Weighted cluster bounds for the depleted Kondo model on a two-dimensional net with four-rings and four sites per cell at n = 1

Spin-½ electrons move on an infinite two-dimensional lattice with sites A, B, C and D in each cell. Each site i of kind B or D also has a localized spin ½, labelled i′. Each cell's bonds, with the far end's cell offset in brackets, are of three types:
  α: A–B, C–B(1,0)
  β: A–D, C–D(0,1)
  γ: B–C, A–B(1,0), B–A(0,1), C–B(1,1)
Coordination numbers are 4 for A and C, 6 for B, and 2 for D.

  H = −Σ_bonds t T_ij + Σ_sites J_K S_i·S_i′,

with T_ij = Σ_σ (c†_iσ c_jσ + h.c.) and S_i the spin at i. Here t = 1; J_K = 0 on A and C; J_K = 3 on B and D. There is n = 1 electron per site, and e is the ground-state energy per site. How well do clusters of 2 to 6 sites, and stars, bound e from below?

Bounds are rounded outwards (lower ones down, upper ones up), and levels are rounded down unless marked “about”. Gaps and percentages come from the printed numbers.

Single bonds. Sharing each site's terms equally among its bonds writes H as a sum of two-site operators h.
  α, 2 per cell (1 = A, 2 = B): h = −T_12 + 0.5 S_2·S_2′. With N = 0 to 4 electrons the lowest levels are 0, −0.1875 − 0.0625√265 ≥ −1.2050, −2.0134, −0.1875 − 0.0625√265 ≥ −1.2050 and 0.
  β, 2 per cell (1 = A, 2 = D): h = −T_12 + 1.5 S_2·S_2′. The levels are 0, −0.5625 − 0.0625√337 ≥ −1.7099, −2.1557, −0.5625 − 0.0625√337 ≥ −1.7099 and 0.
  γ, 4 per cell (1 = B, 2 = C): h = −T_12 + 0.5 S_1·S_1′. The levels are 0, −0.1875 − 0.0625√265 ≥ −1.2050, −2.0134, −0.1875 − 0.0625√265 ≥ −1.2050 and 0.
The minima add, so e ≥ [2 × (−2.0134) + 2 × (−2.1557) + 4 × (−2.0134)]/4 ≥ −4.0980.

Stars. Give each site its own terms and half of each of its bonds. Its neighbours then enter through a single orbital 2, with hopping ½√(Σt²).
  A and C: Σt² = 4 × 1², so h = −T_12, with lowest levels 0, −1, −2, −1 and 0 for N = 0 to 4.
  B: Σt² = 6 × 1², so h = −√1.5 T_12 + 3 S_1·S_1′, with lowest levels 0, −1.125 − 0.125√177 ≥ −2.7881, −3.0526, −1.125 − 0.125√177 ≥ −2.7881 and 0 for N = 0 to 4.
  D: Σt² = 2 × 1², so h = −√0.5 T_12 + 3 S_1·S_1′, with lowest levels 0, −1.125 − 0.125√113 ≥ −2.4538, −2.4959, −1.125 − 0.125√113 ≥ −2.4538 and 0 for N = 0 to 4.
So e ≥ [2 × (−2.0000) − 3.0526 − 2.4959]/4 ≥ −2.3872.

Upper bounds come from trial states. Uncorrelated sites, filled at random so as to minimize just the on-site terms, have energy −1.125. A Fermi sea among frozen local spins (a net spin of 0.25 per site) gives e ≤ −1.6625. Separate strips holding 3/4 of the bonds, in matrix-product states of bond dimension 120, give e ≤ −1.7461. A gap is the distance from a lower bound to −1.7461, relative to the energy −1.125 + 1.7461 = 0.6211 gained over the uncorrelated sites.

Anderson's clusters. Averaging a ground state over the lattice's symmetries keeps its energy and gives equivalent terms equal means. The equivalent sites are A ~ C. So if a cluster operator h has the same total coefficient, for each type of term, as one cell of H, then 4e = ⟨h⟩, which is at least the lowest level λ of h over all sectors of particle number and Sᶻ. Particle–hole symmetry makes a chemical potential unnecessary. A cluster's means refer to the lowest state of h, or to a mixture if there are several. Several clusters (I, II, …) may share h, and then their λ add. In equal sharing, each of them counts once for every symmetric copy that it has per cell. The table gives the lower bound on e when each total is shared equally, and when the shares are optimized. Sites are named by position, so B10 is site B of cell (1,0).
row | sites | shape | bonds | largest sector | equal weights | optimized | gap | seconds
(a) | A00 D00 B10; A00 B00 D00 | path; path | 1β 1γ; 1α 1β | 28 | −3.7054 | −3.7054 | 315% | <0.1
(b) | A00 B00 C00 D01 | path | 1α 1β 1γ | 104 | −3.0565 | −3.0565 | 211% | <0.1
(c) | A00 B00 D00 B10 | star | 1α 1β 1γ | 173 | −3.1954 | −3.1086 | 219% | 0.1
(d) | A00 B00 C00 A01 D01 | 4-ring, one dangling site | 1α 2β 2γ | 325 | −2.4810 | −2.4810 | 118% | <0.1
(e) | B00 C00 D01 B10 B11 | star | 1α 1β 2γ | 1126 | −2.7750 | −2.7750 | 166% | 0.3
(f) | B00 C00 A01 B01 D01 B11 | three 4-rings, one dangling site | 1α 2β 4γ | 4272 | −2.6872 | −2.5520 | 130% | 5
With equal weights (f) loses to some smaller cluster. No row reaches the star bound.

Number the sites as listed, from 1. Row (c) has bonds α 12, β 13, γ 14. In its certificate, h is the sum over rows of the coefficient times the average of the operators.
operators | equal share | mean at equal shares (uncertified) | optimized coefficient, rounded
S_i·S_i′ on B, total 3:
  S_2·S_2′ | 1/2 | −0.64 | 0.54
  S_4·S_4′ | 1/2 | −0.08 | 2.46
The terms that leave no choice add −2 T_12 − 2 T_13 − 4 T_14 + 3 S_3·S_3′.
With 0, 1, 2, … electrons the lowest levels are about 0.00, −5.68, −10.09, −11.95, −12.434, −11.95, −10.09, −5.68, 0.00. The proved minimum gives e ≥ −12.4343/4 ≥ −3.1086. Equal weights let ⟨S_4·S_4′⟩ exceed ⟨S_2·S_2′⟩ by 0.56, and the optimum brings both to about −0.29.

Reweighting (c) gains 0.0868, or 6.0% of its gap at equal weights.

The gap 1.3625 of (c) splits among the terms of H by the difference of their uncertified means:
term | coefficient per site | mean in the bound | in the best trial state | part of the gap
T_ij on α bonds | −0.5 | 1.0868 | 0.0000 | 0.5434
T_ij on β bonds | −0.5 | 0.6166 | 0.6838 | −0.0336
T_ij on γ bonds | −1 | 1.5380 | 0.6710 | 0.8670
S_i·S_i′ on B | 0.75 | −0.2854 | −0.4096 | −0.0932
S_i·S_i′ on D | 0.75 | −0.6731 | −0.5681 | 0.0788
These approximate parts add up to 1.3624.

Result: −2.3872 ≤ e ≤ −1.7461, a gap of 103%. The lower bound comes from the stars, as worked above. The best mean-field energy found, −1.6625, is too high by 0.0836 to 0.7247.